Frustrated array of π junctions on the breathing pyrochlore lattice: moment bootstrap

On the infinite breathing pyrochlore lattice (up and down tetrahedra share corners), each site has a phase θ and an integer charge n = −i∂/∂θ. A site has 3 up bonds and 3 down bonds. With θ_ij = θ_i − θ_j,
H = ½ Σ n_i² + (1/3) Σ_up cos θ_ij + (1/12) Σ_down cos θ_ij.
Bound the ground-state energy per site, e.

Bounds and proved ranges are rounded outwards (lower ends down, upper ends up). Gaps come from the rounded bounds.

A first lower bound is an uncertainty relation. Let C + iS = −(1/3) Σ_up exp i(θ − θ_j) − (1/12) Σ_down exp i(θ − θ_j) around a site, so that C² + S² ≤ 25/16. For A = n − i(1/2)S, A†A ≥ 0 reads n² ≥ ½C − ¼S². A site's energy is at least ½n² − ½C ≥ (1/8)C² − ¼C − 25/128, so e ≥ −41/128.

Trial states give the upper bounds 0 from mean-field theory, which has n = 0; −0.0487 from a product of clusters of 4 sites.

The bootstrap works with the moments of a large periodic lattice's ground state, which stays a ground state when averaged over the space group, complex conjugation, the global phase and (θ, n) → (−θ, −n). Let 1 be a neighbour of site 0 across an up bond and 2 be a neighbour across a down bond, with a prime for another such neighbour, and average over the choices. Products are Weyl-ordered. Then
e = ½⟨n²⟩ + ½⟨cos(θ₀ − θ₁)⟩ + (1/8)⟨cos(θ₀ − θ₂)⟩.
Minimizing this under constraints that the ground state obeys gives a lower bound. For any operators O, the matrix ⟨O†O′⟩ is positive (positivity), and ⟨[H, O]⟩ = 0 (stationarity). As no O can lower the energy, the matrix G(O, O′) = ½⟨O†[H, O′] + O′†[H, O]⟩ is positive too (stability). For example,
⟨[H, n₀ exp i(θ₀ − θ₁)]⟩ = 1/6 + (1/3)⟨cos(θ₁ − θ₁′)⟩ + (1/8)⟨cos(θ₁ − θ₂)⟩ − ⟨n₀n₁ cos(θ₀ − θ₁)⟩ + ⟨n₀² cos(θ₀ − θ₁)⟩ − (1/6)⟨cos(2θ₀ − 2θ₁)⟩ − (1/3)⟨cos(2θ₀ − θ₁ − θ₁′)⟩ − (1/8)⟨cos(2θ₀ − θ₁ − θ₂)⟩ = 0
⟨[H, n₀ exp i(θ₀ − θ₂)]⟩ = 1/24 + ½⟨cos(θ₁ − θ₂)⟩ + (1/12)⟨cos(θ₂ − θ₂′)⟩ − ⟨n₀n₂ cos(θ₀ − θ₂)⟩ + ⟨n₀² cos(θ₀ − θ₂)⟩ − (1/24)⟨cos(2θ₀ − 2θ₂)⟩ − ½⟨cos(2θ₀ − θ₁ − θ₂)⟩ − (1/12)⟨cos(2θ₀ − θ₂ − θ₂′)⟩ = 0
G(n, n) = −½⟨cos(θ₀ − θ₁)⟩ − (1/8)⟨cos(θ₀ − θ₂)⟩
G(exp(iθ), exp(iθ)) = 1/2
G(n exp(iθ), n exp(iθ)) = 1/8 + (3/2)⟨n²⟩ − ½⟨cos(θ₀ − θ₁)⟩ − (1/8)⟨cos(θ₀ − θ₂)⟩
G(exp(iθ), n exp(iθ)) = 1/4 + ⟨n²⟩

The first rung is positivity for the operators 1, n₀, and n_j and exp ±iθ_0j for the 6 neighbours j of site 0. Later rungs add stationarity and stability, which grow with the moments in use, and these groups of operators (not counting any that the first rung has):
phases (25 operators): exp iθ within two steps
far (66 operators): n and exp iθ_ij on bonds with an end within one step
two-step (66 operators): exp iθ_ik for two-step paths ijk that contain site 0
doubles (12 operators): exp 2iθ_ij on bonds at site 0
kicks (38 operators): exp iθ_i times 1, n_i, n_j or exp iθ_ij on the same bonds
currents (24 operators): n_i exp ±iθ_ij there
Each dual certificate is checked in interval arithmetic. Its residual is controlled by a priori bounds from ⟨n²⟩ ≤ 1.3, which holds because e is at most the energy of n = 0.

Each row keeps the earlier constraints. Where there was a choice, the first column shows the gap that each candidate would leave, and the best was taken. Gaps to −0.0487 are relative to the best trial state's gain over the state n = 0, which is 0.0487.
gap if added | added | moments | largest matrix | e ≥ | gap | seconds (other candidates excluded)
– | first rung | 15 | 20 | −0.0895 | 84% | 0.01
phases 84%, far 80%, two-step 61%, doubles 84%, kicks 30%, currents 31%, stationarity 84%, stability 84% | kicks | 53 | 38 | −0.0632 | 30% | 0.03
phases 30%, far 30%, two-step 30%, doubles 30%, currents 30%, stationarity 28%, stability 30% | stationarity | 53 | 38 | −0.0624 | 28% | 0.04
phases 28%, far 28%, two-step 28%, doubles 28%, currents 26%, stability 28% | currents | 71 | 44 | −0.0612 | 26% | 0.06
phases 25%, far 25%, two-step 24%, doubles 25%, stability 23% | stability | 246 | 44 | −0.0600 | 23% | 0.3
phases 22%, far 22%, two-step 20%, doubles 22% | two-step | 601 | 110 | −0.0584 | 20% | 1
phases 20%, far 20%, doubles 19% | doubles | 703 | 122 | −0.0578 | 19% | 2
phases 18%, far 18% | far | 1206 | 176 | −0.0577 | 18% | 5
– | phases | 1292 | 176 | −0.0577 | 18% | 5
The last rung has 135 stationarity equations. Its gap is 25% without currents, 23% without stability, 20% without stationarity, 20% without two-step, 20% without doubles and still 18% without any one of far, kicks or phases.

Some optimal moments of the first and last rungs follow. They are uncertified, and quantities at an optimum use their unrounded values. Extremizing a moment on the last rung, with the energy held below the best trial state's, proves a range for it. A dash marks a first-rung moment that isn't in e, or a range that wasn't calculated.
moment | first rung | last rung | proved range
⟨n²⟩ | 0.075 | 0.079 | 0.049 to 0.121
⟨cos(θ₀ − θ₁)⟩ | −0.204 | −0.170 | −0.185 to −0.134
⟨cos(θ₀ − θ₂)⟩ | −0.20 | −0.10 | −0.15 to −0.01
⟨n₀n₁⟩ | – | −0.022 | –
⟨cos(2θ₀ − 2θ₁)⟩ | – | 0.032 | –
At the last optimum, G(exp(iθ), n exp(iθ))² ≤ G(exp(iθ), exp(iθ)) G(n exp(iθ), n exp(iθ)) reads 0.329² ≤ 0.500 × 0.341. In all, −0.0577 ≤ e ≤ −0.0487. Fitted to the last rung's moments, the operator A ≈ n₀ + 0.25i Σ_up sin θ_0j + 0.095i Σ_down sin θ_0j − 0.0005i Σ_up sin 2θ_0j + 0.0035i Σ_down sin 2θ_0j has ⟨A†A⟩ = 0.00042 before rounding, against 0.079 for its first term alone, so its square is a nearly tight constraint.

With kicks, stationarity, currents, stability and two-step added, at other Josephson couplings:
factor | e ≥ | trial state's e | ⟨n²⟩
1/4 | −0.00485 | −0.00443 | 0.0075 to 0.0112
1/2 | −0.0175 | −0.0154 | 0.021 to 0.042
2 | −0.175 | −0.139 | 0.10 to 0.29
4 | −0.461 | −0.365 | 0.18 to 0.57